Which occupied and virtual blocks of T1 and T2 matter: two N–O σ bonds and one lone pair of the molecule CON(O)O with its O2–N–O5–H10 dihedral at 90°

The molecule CH₅NO₃ (SMILES CON(O)O, with its heavy atoms numbered from the left), turned about its N–O5 bond so that the dihedral O2–N–O5–H10 is 90° (from 52°). Bond lengths in Å: N–O4, N–O5 1.37. We keep 6 electrons in 5 localized RHF/6-31G* orbitals, and freeze the other 36. Filled in the mean field: 1 = σ(N–O4), 2 = σ(N–O5), 3 = sp(N). Empty: 4 = σ*(N–O4), 5 = σ*(N–O5).

H = Σ h_pq E_pq + ½ Σ (pq|rs)(E_pq E_rs − δ_qr E_ps), where E_pq = a_p†a_q + b_p†b_q, and a and b annihilate up and down electrons. Our bounds are for this finite model, defined by these rounded integrals, with h_pq = h_qp, (pq|rs) = (qp|rs) = (rs|pq) and all others zero. Repulsion integrals under 15 were replaced by their mean field. All energies are in millihartree.
h11 = −3666, h22 = −3659, h33 = −3385, h44 = −2742, h55 = −2733, h12 = −154, h13 = −195, h14 = −441, h15 = −27, h23 = −195, h24 = −23, h25 = −444, h34 = −30, h35 = −30, h45 = 10
(11|11) = 819, (11|22) = 431, (11|33) = 499, (11|44) = 732, (11|55) = 463, (22|22) = 818, (22|33) = 499, (22|44) = 463, (22|55) = 731, (33|33) = 812, (33|44) = 552, (33|55) = 550, (44|44) = 721, (44|55) = 502, (55|55) = 719
(13|13) = 23, (14|14) = 202, (15|15) = 19, (23|23) = 23, (24|24) = 20, (25|25) = 202, (34|34) = 43, (35|35) = 42, (45|45) = 31
(11|12) = 16, (11|13) = 20, (11|14) = −28, (11|24) = 39, (11|25) = 108, (11|34) = 49, (11|35) = −25, (11|45) = 15, (22|12) = 16, (22|14) = 108, (22|15) = 40, (22|23) = 20, (22|25) = −27, (22|34) = −26, (22|35) = 48, (33|13) = 29, (33|14) = 140, (33|15) = −17, (33|23) = 28, (33|24) = −18, (33|25) = 140, (33|45) = −45, (44|13) = 15, (44|24) = 25, (44|25) = 123, (44|34) = 31, (44|35) = −15, (55|14) = 122, (55|15) = 27, (55|23) = 15, (55|34) = −15, (55|35) = 31
(12|14) = 18, (12|25) = 19, (13|14) = 16, (13|34) = 26, (14|25) = 51, (14|45) = −15, (15|45) = 20, (23|25) = 16, (23|35) = 26, (24|45) = 20, (34|35) = −18

We want the energy E of the lowest singlet to within 0.04, using only some blocks of the three-index conditions. A block takes each factor from one class of the mean field's orbitals: occupied (o), {1,2,3}; virtual (v), {4,5}. The variational 2-RDM (two-electron reduced density matrix) lower bound, or bootstrap, is a semidefinite program. Its unknowns are the one- and two-body moments (expectation values), and it minimizes ⟨H⟩ under conditions that the true state meets. The moments that it finds, the minimizer, need not be those of any state. They can be taken real, and averaged over spin rotations. We start with the sum rules ⟨N⟩ = 6, ⟨E_pq N⟩ = 6⟨E_pq⟩ and ⟨S²⟩ = 0, and with ⟨O†O⟩ ≥ 0 for every O that removes two electrons (the P condition), adds two (Q) or moves one (G). At each step we try further conditions, shortlist them, and from that list keep the cheapest that meets the target, or else the cheapest that gains at least three quarters as much as the best. A new block can be a matrix of its own, or share one with other blocks, which adds the entries between them. If it joins the last matrix that we kept, we count only the rise in cost.

For orbital 1, say, α1 = a1†a1, β1 = b1†b1, α1′ = 1 − α1, n1 = E11, m1 = 2 − n1, S1 is its spin, and z1 and d1 project on zero and double occupation. A configuration lists the number of electrons in each orbital. The upper bound comes from a trial state, here the lowest singlet eigenvector, at −13393.807. Its main configurations, with their weights rounded down, are 22200 97.6%, 02220 0.97%, 20202 0.97%, 11211 0.11%, 22020 0.07%, 22002 0.06%. Numbers are computed in floating point unless they are called proved. Proved bounds are rounded outwards. Unproved energies and gains can be off by 1 in their last digit, as we round them so that they add up. Working uses the printed numbers, an expectation value given without working uses the unrounded moments, and a 0 may be a small number rounded.

Step 1. P, Q and G give −13394.941, which leaves a gap of 1.134. We show a few of the moments, rounded, in units of 10⁻⁵. We mostly pick ones that differ a lot from the trial state's, or that a test below depends on.
moment | meaning | trial state | minimizer
m1m2 | holes in σ(N–O4) times holes in σ(N–O5) | 178 | 635
m1n5 | holes in σ(N–O4) times electrons in σ*(N–O5) | 203 | 766
m2n4 | holes in σ(N–O5) times electrons in σ*(N–O4) | 205 | 775
n4n5 | electrons in σ*(N–O4) times electrons in σ*(N–O5) | 213 | 910
E21² | a pair from σ(N–O4) to σ(N–O5) | 260 | 816
E42² | a pair from σ(N–O5) to σ*(N–O4) | −1362 | −4180
E51E42 | electrons from σ(N–O4) to σ*(N–O5) and from σ(N–O5) to σ*(N–O4) | 3560 | 4230
Against the trial state, the minimizer changes the terms of H that move no electrons by +2.02. Among the others, it saves most on moving a pair from σ(N–O5) to σ*(N–O4) (−0.56), then two electrons from σ(N–O4) and σ(N–O5) to σ*(N–O4) and σ*(N–O5) (−0.52), then a pair from σ(N–O4) to σ*(N–O5) (−0.52).
With K = n4 + n5 electrons excited, ⟨K(K − 1)⟩/⟨K⟩ would be 1 for double excitations alone. It is 1.02 in the trial state and 1.31 in the minimizer, whose excitations come in larger bunches.

To find the numbered tests, we scan thousands of simple three-index inequalities at the minimizer, and pick a few that it breaks, favouring short ones with a large estimated gain.

Erdahl's T2 condition is ⟨O†O + OO†⟩ ≥ 0 for any sum O of products of a creator followed by two annihilators. The three-body terms cancel.
(1) This tests the amplitude for moving a pair from σ(N–O4) to σ(N–O5) with the T2 operators u = b2†a1a4, v = b4†a4a5 and w = b1†a2a4, writing (u,v) for ⟨u†v + vu†⟩.
(u,u) = ⟨α1β2′α4 + α1′β2α4′⟩ = ⟨½ m1 − ¼ m1m2 − ¼ m1n4 + ¼ m2n4 + ⅓ S1·S2 + ⅓ S1·S4 + ⅓ S2·S4⟩ = ½(2208) − ¼(635) − ¼(4293) + ¼(775) + ⅓(13) + ⅓(−71) + ⅓(−20) ≈ 40
(v,v) = ⟨α4β4′α5 + α4′β4α5′⟩ = ⟨½ n4 − d4 + ⅔ S4·S5⟩ = ½(2454) − 1157 + ⅔(−15) = 60
(w,w) = ⟨β1′α2α4 + β1α2′α4′⟩ = ⟨½ m2 − ¼ m1m2 + ¼ m1n4 − ¼ m2n4 + ⅓ S1·S2 + ⅓ S1·S4 + ⅓ S2·S4⟩ = ½(2206) − ¼(635) + ¼(4293) − ¼(775) + ⅓(13) + ⅓(−71) + ⅓(−20) ≈ 1798
(u,v) = ⟨a5†b2†b4a1⟩ = ⟨⅙ E21E54 + ⅓ E51E24⟩ = ⅙(−43) + ⅓(−55) = −25.5
(u,w) = ⟨−a2†b2†b1a1⟩ = ⟨−½ E21²⟩ = −½(816) = −408
(v,w) = ⟨a5†b1†b4a2⟩ = ⟨⅙ E12E54 + ⅓ E52E14⟩ = ⅙(−571) + ⅓(1452) ≈ 389
For O = 3u − 3v + w, (O,O) = 9(40) + 9(60) + 1798 − 18(−25.5) + 6(−408) − 6(389) = −1625, which is impossible. The trial state gives 186.

(2) This tests the amplitude for moving a pair from σ(N–O4) to σ(N–O5) with the T2 operators u = E12a5, v = E15a2 and w = E21a5.
(u,u) = ⟨m2 − ½ m1m2 + ½ m1n5 − ½ m2n5 − 2 S1·S2⟩ = 2206 − ½(635) + ½(766) − ½(4294) − 2(13) = 98.5
(v,v) = ⟨m2 − ½ m1m2 + ½ m1n5 − ½ m2n5 − 2 S1·S5⟩ = 2206 − ½(635) + ½(766) − ½(4294) − 2(−21) = 166.5
(w,w) = ⟨m1 − ½ m1m2 − ½ m1n5 + ½ m2n5 − 2 S1·S2⟩ = 2208 − ½(635) − ½(766) + ½(4294) − 2(13) = 3628.5
(u,v) = ⟨−½ m2 + ¼ m1m2 − ¼ m1n5 + ¼ m2n5 + S1·S2 + S1·S5 − S2·S5⟩ = −½(2206) + ¼(635) − ¼(766) + ¼(4294) + 13 + (−21) − (−69) = −1.25
(u,w) = ⟨E21²⟩ = 816
(v,w) = ⟨−½ E21²⟩ = −½(816) = −408
For O = 4u − v − w, (O,O) = 16(98.5) + 166.5 + 3628.5 − 8(−1.25) − 8(816) + 2(−408) = −1963, which is impossible. The trial state gives 3211.

T1 is like T2, but for products of three annihilators.
A condition's cost is its number of Lagrange multipliers: one for an equation or inequality, and r(r + 1)/2 for each spin block with r rows, which makes 1000 for P, Q and G. Its least eigenvalue is that of its matrix at the current minimizer, in the moments' units, with a row for each distinct product of operators. Its gain is the rise in the bound when we add it and solve again.
condition | cost | least eigenvalue | gain
T1 on ooo | 37 | 97731 | 0.000
T1 on oov | 192 | −135 | 0.295
T1 on ovv | 84 | −137 | 0.166
T1 on vvv | 3 | 97936 | 0.000
T2 on o†oo | 423 | −47 | 0.016
T2 on o†ov | 837 | −165 | 0.417
T2 on o†vv | 84 | 97739 | 0.000
T2 on v†oo | 192 | 97752 | 0.000
T2 on v†ov | 378 | −145 | 0.370
T2 on v†vv | 39 | 58 | 0.000
We keep T2 on v†ov, and the gap falls to 0.764.

Step 2.
moment | meaning | trial state | minimizer
m3 | holes in sp(N) | 404 | 503
m1n4 | holes in σ(N–O4) times electrons in σ*(N–O4) | 4114 | 4230
m2n5 | holes in σ(N–O5) times electrons in σ*(N–O5) | 4112 | 4233
n4n5 | electrons in σ*(N–O4) times electrons in σ*(N–O5) | 213 | 372
E41E52 | electrons from σ(N–O4) to σ*(N–O4) and from σ(N–O5) to σ*(N–O5) | −6794 | −7225

(3) This tests the amplitude for moving two electrons from σ(N–O4) and σ*(N–O4) to σ(N–O5) and σ*(N–O5) with the T2 operators u = b1†a2a5, v = b5†a4a5 and w = b4†a2a4.
(u,u) = ⟨β1′α2α5 + β1α2′α5′⟩ = ⟨½ m2 − ¼ m1m2 + ¼ m1n5 − ¼ m2n5 + ⅓ S1·S2 + ⅓ S1·S5 + ⅓ S2·S5⟩ = ½(2192) − ¼(205) + ¼(281) − ¼(4233) + ⅓(−16) + ⅓(−11) + ⅓(−87) = 18.75
(v,v) = ⟨α4α5β5′ + α4′α5′β5⟩ = ⟨½ n5 − d5 + ⅔ S4·S5⟩ = ½(2436) − 1121 + ⅔(−30) = 77
(w,w) = ⟨α2α4β4′ + α2′α4′β4⟩ = ⟨½ n4 − d4 + ⅔ S2·S4⟩ = ½(2451) − 1129 + ⅔(−10) ≈ 90
(u,v) = ⟨−a2†b5†b1a4⟩ = ⟨−⅙ E21E54 − ⅓ E51E24⟩ = −⅙(−84) − ⅓(−102) = 48
(u,w) = ⟨−a5†b4†b1a4⟩ = ⟨−⅙ E51n4 − ⅓ E41E54⟩ = −⅙(2) − ⅓(91) ≈ −31
(v,w) = ⟨a5†b4†b5a2⟩ = ⟨⅙ E42n5 + ⅓ E52E45⟩ = ⅙(−20) + ⅓(49) = 13
For O = 4u − 2v + w, (O,O) = 16(18.75) + 4(77) + 90 − 16(48) + 8(−31) − 4(13) = −370, which is impossible. The trial state gives 91.

(4) This tests the amplitude for moving an electron from sp(N) to σ*(N–O4) with the T1 operators u = a1b3a4, v = a1b1a4 and w = a1a4b4.
(u,u) = ⟨α1β3α4 + α1′β3′α4′⟩ = ⟨½ n4 + ¼ m1m3 − ¼ m1n4 − ¼ m3n4 − ⅓ S1·S3 + ⅓ S1·S4 − ⅓ S3·S4⟩ = 29
(v,v) = ⟨α1β1α4 + α1′β1′α4′⟩ = ⟨½ n4 + z1 − ½ m1n4⟩ = 122
(w,w) = ⟨α1α4β4 + α1′α4′β4′⟩ = ⟨½ m1 + d4 − ½ m1n4⟩ = 110
(u,v) = ⟨−b3†b1α1′ + b3†b1α4⟩ = ⟨−½ E31m1 + ⅓ E31n4 + ⅙ E41E34⟩ = 41
(u,w) = ⟨b4†b3α1′ − b4†b3α4⟩ = ⟨−½ E43n4 + ⅓ E43m1 − ⅙ E41E13⟩ = 42
(v,w) = ⟨b4†b1α1′ − b4†b1α4⟩ = ⟨−½ E41n4 + ½ E41m1⟩ = −27
For O = 5u − 2v − 2w, (O,O) = 25(29) + 4(122) + 4(110) − 20(41) − 20(42) + 8(−27) = −223, which is impossible. The trial state gives 662.

From here on we list a block on its own only if its least eigenvalue is negative, and among the six lowest for single blocks. We try only a few shared matrices: up to five that add a block to the last matrix that we kept and, from step 3, up to two that pair new blocks of the other type, T1 or T2. Where there are more to choose from, we compare their least eigenvalues, and favour low ones. We solve with 14 conditions, and list 8.
condition | cost | least eigenvalue | gain
T1 on oov | 192 | −15 | 0.022
T2 on o†oo | 423 | −7.8 | 0.001
T2 on o†ov | 837 | −25 | 0.129
T2 on v†ov and o†oo in one matrix | 1179 | −33 | 0.280
T2 on v†ov and o†ov in one matrix | 1917 | −56 | 0.421
T2 on v†ov and o†vv in one matrix | 408 | −14 | 0.066
T2 on v†ov and v†oo in one matrix | 696 | −9.9 | 0.048
T2 on v†ov and v†vv in one matrix | 255 | −43 | 0.086
The last addition has cut the gain of T1 on oov from 0.295 to 0.022. We keep T2 on v†ov and o†ov in one matrix, and the gap falls to 0.343.

Step 3. The unit is now 10⁻⁴.
moment | meaning | trial state | minimizer
m3 | holes in sp(N) | 40 | 45
m3n4 | holes in sp(N) times electrons in σ*(N–O4) | 42 | 50
n4n5 | electrons in σ*(N–O4) times electrons in σ*(N–O5) | 21 | 32
E41² | a pair from σ(N–O4) to σ*(N–O4) | −1971 | −1981
E52² | a pair from σ(N–O5) to σ*(N–O5) | −1970 | −1981

We solve with 14 conditions, and list 6.
condition | cost | least eigenvalue | gain
T2 on v†ov, o†ov and o†oo in one matrix | 2313 | −1.2 | 0.147
T2 on v†ov, o†ov and o†vv in one matrix | 894 | −0.88 | 0.049
T2 on v†ov, o†ov and v†oo in one matrix | 1452 | −1.7 | 0.208
T2 on v†ov, o†ov and v†vv in one matrix | 579 | −0.93 | 0.057
T1 on ooo and ovv in one matrix | 220 | −2.1 | 0.137
T1 on oov and ovv in one matrix | 510 | −0.24 | 0.001
We keep T2 on v†ov, o†ov and v†oo in one matrix, and the gap falls to 0.135.

Step 4. The unit is now 10⁻⁵.
moment | meaning | trial state | minimizer
m3 | holes in sp(N) | 404 | 420
n5 | electrons in σ*(N–O5) | 2330 | 2355
S4·S5 | spin correlation of σ*(N–O4) and σ*(N–O5) | −26 | −36
E52² | a pair from σ(N–O5) to σ*(N–O5) | −19704 | −19754
E41E52 | electrons from σ(N–O4) to σ*(N–O4) and from σ(N–O5) to σ*(N–O5) | −6794 | −6955
Against the trial state, the minimizer changes the terms of H that move no electrons by +0.420. Among the others, it saves most on moving two electrons from σ(N–O4) and σ(N–O5) to σ*(N–O4) and σ*(N–O5) (−0.164), then a pair from σ(N–O5) to σ*(N–O5) (−0.100), then a pair from σ(N–O4) to σ*(N–O4) (−0.061).

We solve with 12 conditions, and list 5.
condition | cost | least eigenvalue | gain
T2 on v†ov, o†ov, v†oo and o†oo in one matrix | 2853 | −12 | 0.058
T2 on v†ov, o†ov, v†oo and o†vv in one matrix | 1128 | −2.6 | 0.021
T2 on v†ov, o†ov, v†oo and v†vv in one matrix | 735 | −5.8 | 0.055
T1 on ooo and ovv in one matrix | 220 | −6.6 | 0.026
T1 on oov and ovv in one matrix | 510 | −0.97 | 0.000
We keep T2 on v†ov, o†ov, v†oo and v†vv in one matrix, and the gap falls to 0.080.

Step 5.
moment | meaning | trial state | minimizer
m3 | holes in sp(N) | 404 | 412
m1m2 | holes in σ(N–O4) times holes in σ(N–O5) | 178 | 163
S4·S5 | spin correlation of σ*(N–O4) and σ*(N–O5) | −26 | −30
E52 | an electron from σ(N–O5) to σ*(N–O5) | 508 | 647
E41E52 | electrons from σ(N–O4) to σ*(N–O4) and from σ(N–O5) to σ*(N–O5) | −6794 | −6906

We solve with 10 conditions, and list 4.
condition | cost | least eigenvalue | gain
T2 on v†ov, o†ov, v†oo, v†vv and o†oo in one matrix | 3087 | −5.6 | 0.062
T2 on v†ov, o†ov, v†oo, v†vv and o†vv in one matrix | 1230 | −2.6 | 0.029
T1 on ooo and ovv in one matrix | 220 | −0.52 | 0.001
T1 on oov and ovv in one matrix | 510 | −0.24 | 0.000
We keep T2 on v†ov, o†ov, v†oo, v†vv and o†oo in one matrix, and the gap falls to 0.018.

T2′ extends T2 by letting each of its two squares add its own single annihilators, on any of the same orbitals, to O.
These five additions cost 7569, and meet the target. For comparison, P, Q and G would leave 0.331 with all of T1 at a cost of 875, or 0.009 with all of T2′ at a cost of 10455.

For the conditions that we kept, the Lagrange multipliers write H as a constant plus terms with nonnegative expectation values (a sum-of-squares certificate, too long to print). Rounding them and the trial state, checking in exact arithmetic and rounding the result outwards proves −13393.826 ≤ E ≤ −13393.806.
Evaluating the certificate in the trial state shows where the remaining gap is, rounded so as to add up: 0.001 in Q and 0.017 in T2 on v†ov, o†ov, v†oo, v†vv and o†oo in one matrix. The other conditions have under 0.001 each.